Effective mass along ∇x from the ground state's density, in a body-centred cubic lattice with space group Ia3̄d

In the infinite continuum, H = −∇² + (∇²√ρ)/√ρ has ground state √ρ, where

ρ = 1 + 0.3 C₁
C₁ = sin 3x sin 2y cos z − cos 3x sin y sin 2z + cyclic

For small k along ∇x the lowest band is φ|k|². Bound φ = m/m*, which is also a mean-field condensate's superfluid fraction at this density. “+ cyclic” adds the two images, under x → y → z → x, of all the terms before it in its sum.

Bounds are rounded outwards (lower ones down, upper ones up). Percentages come from the printed numbers.

For periodic u, the state √ρ exp(iκ(x + u)) has energy κ²J, where J = ⟨ρ|∇(x + u)|²⟩ is a mean over the cell. The best u is exact to order κ², so φ = min J. Subdividing the cell proves 0.38 ≤ ρ ≤ 1.91, so φ ≥ 0.38. By Cauchy–Schwarz, any conserved current also gives a lower bound. A uniform one gives φ ≥ 1/⟨1/ρ⟩ ≥ 0.92, and straight streamlines (Leggett) the mean of each line's harmonic mean, φ ≥ 0.92. At fixed x, ρ averages to 1, so no u(x) improves on φ ≤ 1.

Any u has a residual r = ∇·ρ∇(x + u), and correcting it would lower J by exactly ⟨r (−∇·ρ∇)⁻¹ r⟩. Replacing ρ there by its extremes puts the minimum between J − R/0.38 and J − R/1.91, where R = ⟨r (−∇²)⁻¹ r⟩. These 31 waves are needed, with −∇²f = tf:

wave | t | mean square
f₁ = cos 3x sin 2y cos z + sin 3x sin y sin 2z | 14 | 1/4
f₂ = cos 2x cos 3y sin z − cos 2x cos y sin 3z | 14 | 1/4
f₃ = sin x sin 3y sin 2z + cos x sin 2y cos 3z | 14 | 1/4
f₄ = cos 2x cos y sin z | 6 | 1/8
f₅ = cos x sin 2y cos z − sin x sin y sin 2z | 6 | 1/4
f₆ = sin 2x cos 2y + sin 2x cos 2z | 8 | 1/2
f₇ = cos x sin 4y cos z + sin x sin y sin 4z | 18 | 1/4
f₈ = sin 4x cos 2y − sin 4x cos 2z | 20 | 1/2
f₉ = sin 2x cos 4y − sin 2x cos 4z | 20 | 1/2
f₁₀ = sin 2x cos 4y cos 2z + sin 2x cos 2y cos 4z | 24 | 1/4
f₁₁ = cos 4x cos 3y sin z + cos 4x cos y sin 3z | 26 | 1/4
f₁₂ = cos x sin 4y cos 3z − sin x sin 3y sin 4z | 26 | 1/4
f₁₃ = cos 5x sin 2y cos z − sin 5x sin y sin 2z | 30 | 1/4
f₁₄ = cos 2x cos 5y sin z + cos 2x cos y sin 5z | 30 | 1/4
f₁₅ = sin x sin 5y sin 2z − cos x sin 2y cos 5z | 30 | 1/4
f₁₆ = sin 4x cos 4y + sin 4x cos 4z | 32 | 1/2
f₁₇ = sin 4x cos 4y cos 2z − sin 4x cos 2y cos 4z | 36 | 1/4
f₁₈ = cos 6x cos y sin z | 38 | 1/8
f₁₉ = sin 5x sin 3y sin 2z + cos 5x sin 2y cos 3z | 38 | 1/4
f₂₀ = cos 2x cos 5y sin 3z − cos 2x cos 3y sin 5z | 38 | 1/4
f₂₁ = sin 6x cos 2y + sin 6x cos 2z | 40 | 1/2
f₂₂ = cos 5x sin 4y cos z + sin 5x sin y sin 4z | 42 | 1/4
f₂₃ = cos 4x cos 5y sin z − cos 4x cos y sin 5z | 42 | 1/4
f₂₄ = cos 6x cos 3y sin z − cos 6x cos y sin 3z | 46 | 1/4
f₂₅ = sin 4x cos 4y cos 4z | 48 | 1/8
f₂₆ = cos 5x sin 4y cos 3z − sin 5x sin 3y sin 4z | 50 | 1/4
f₂₇ = cos 4x cos 5y sin 3z + cos 4x cos 3y sin 5z | 50 | 1/4
f₂₈ = sin 6x cos 4y − sin 6x cos 4z | 52 | 1/2
f₂₉ = cos 6x cos 3y sin 3z | 54 | 1/8
f₃₀ = sin 5x sin 5y sin 2z − cos 5x sin 2y cos 5z | 54 | 1/4
f₃₁ = sin 6x cos 4y cos 2z + sin 6x cos 2y cos 4z | 56 | 1/4

∇x·∇C₁ = 3 f₁ − 2 f₂ − f₃. So u = 0 has r = 0.9 f₁ − 0.6 f₂ − 0.3 f₃ and R = 0.9²×(1/4)/14 + 0.6²×(1/4)/14 + 0.3²×(1/4)/14 ≈ 0.02250, giving 0.940 ≤ φ ≤ 0.989. Next vary u in f₁.

−∇·(C₁∇f₁) = −(7/8) f₂ − (7/8) f₃ + (3/4) f₄ + (3/4) f₅ + (1/2) f₆ − (9/8) f₇ + (5/4) f₈ − (5/4) f₉ − (3/2) f₁₀ + (13/8) f₁₁ + (13/8) f₁₂ − (15/4) f₁₃ − (15/8) f₁₄ + (15/8) f₁₅ − 2 f₁₆ + (9/4) f₁₇ − (19/4) f₁₈ + (19/8) f₁₉ − (19/8) f₂₀ + (5/2) f₂₁ + (21/8) f₂₂ − (21/8) f₂₃ + (23/4) f₂₄ + 6 f₂₅ − (25/8) f₂₆ − (25/8) f₂₇ − (13/4) f₂₈ + (27/4) f₂₉ − (27/8) f₃₀ − (7/2) f₃₁

With coefficient c₁, J = 1 − 0.45 c₁ + 3.5 c₁². Near its minimum, u = 0.064 f₁ has J ≈ 0.9855 and
r = 0.004 f₁ − 0.5832 f₂ − 0.2832 f₃ − 0.0144 f₄ − 0.0144 f₅ − 0.0096 f₆ + 0.0216 f₇ − 0.024 f₈ + 0.024 f₉ + 0.0288 f₁₀ − 0.0312 f₁₁ − 0.0312 f₁₂ + 0.072 f₁₃ + 0.036 f₁₄ − 0.036 f₁₅ + 0.0384 f₁₆ − 0.0432 f₁₇ + 0.0912 f₁₈ − 0.0456 f₁₉ + 0.0456 f₂₀ − 0.048 f₂₁ − 0.0504 f₂₂ + 0.0504 f₂₃ − 0.1104 f₂₄ − 0.1152 f₂₅ + 0.06 f₂₆ + 0.06 f₂₇ + 0.0624 f₂₈ − 0.1296 f₂₉ + 0.0648 f₃₀ + 0.0672 f₃₁.
Then R ≈ 0.00805 (its largest parts being 75% from f₂, 18% from f₃ and 0.82% from f₂₄), so 0.964 ≤ φ ≤ 0.982. The best u has the symmetry of ∇x·∇ρ, and all such waves up to a cutoff give:

symmetrized waves in u | J ≤ | φ ≥ | φ ≤ | width/(1 − φ) | time
7 with t ≤ 14 | 0.9780 | 0.9752 | 0.9774 | 9.5% | 0.6 ms
19 with t ≤ 26 | 0.9778 | 0.9754 | 0.9774 | 8.6% | 0.6 ms
45 with t ≤ 50 | 0.97713 | 0.97644 | 0.97700 | 2.4% | 0.9 ms
105 with t ≤ 86 | 0.976862 | 0.976772 | 0.976844 | 0.31% | 2 ms
233 with t ≤ 146 | 0.9768248 | 0.9768156 | 0.9768230 | 0.032% | 5 ms
460 with t ≤ 232 | 0.97682101 | 0.97682013 | 0.97682084 | 0.0031% | 13 ms

So 1.02372918 ≤ m*/m ≤ 1.02372993. Second order in ρ − 1 gives 1 − 0.02250, which is provably too high, by about 2.9% of 1 − φ.

Changing the modulation gives:

ρ | second order | certified φ
1 + 0.15 C₁ | 0.9944 | [0.9943, 0.9944]
1 − 0.15 C₁ | 0.9944 | [0.9942, 0.9943]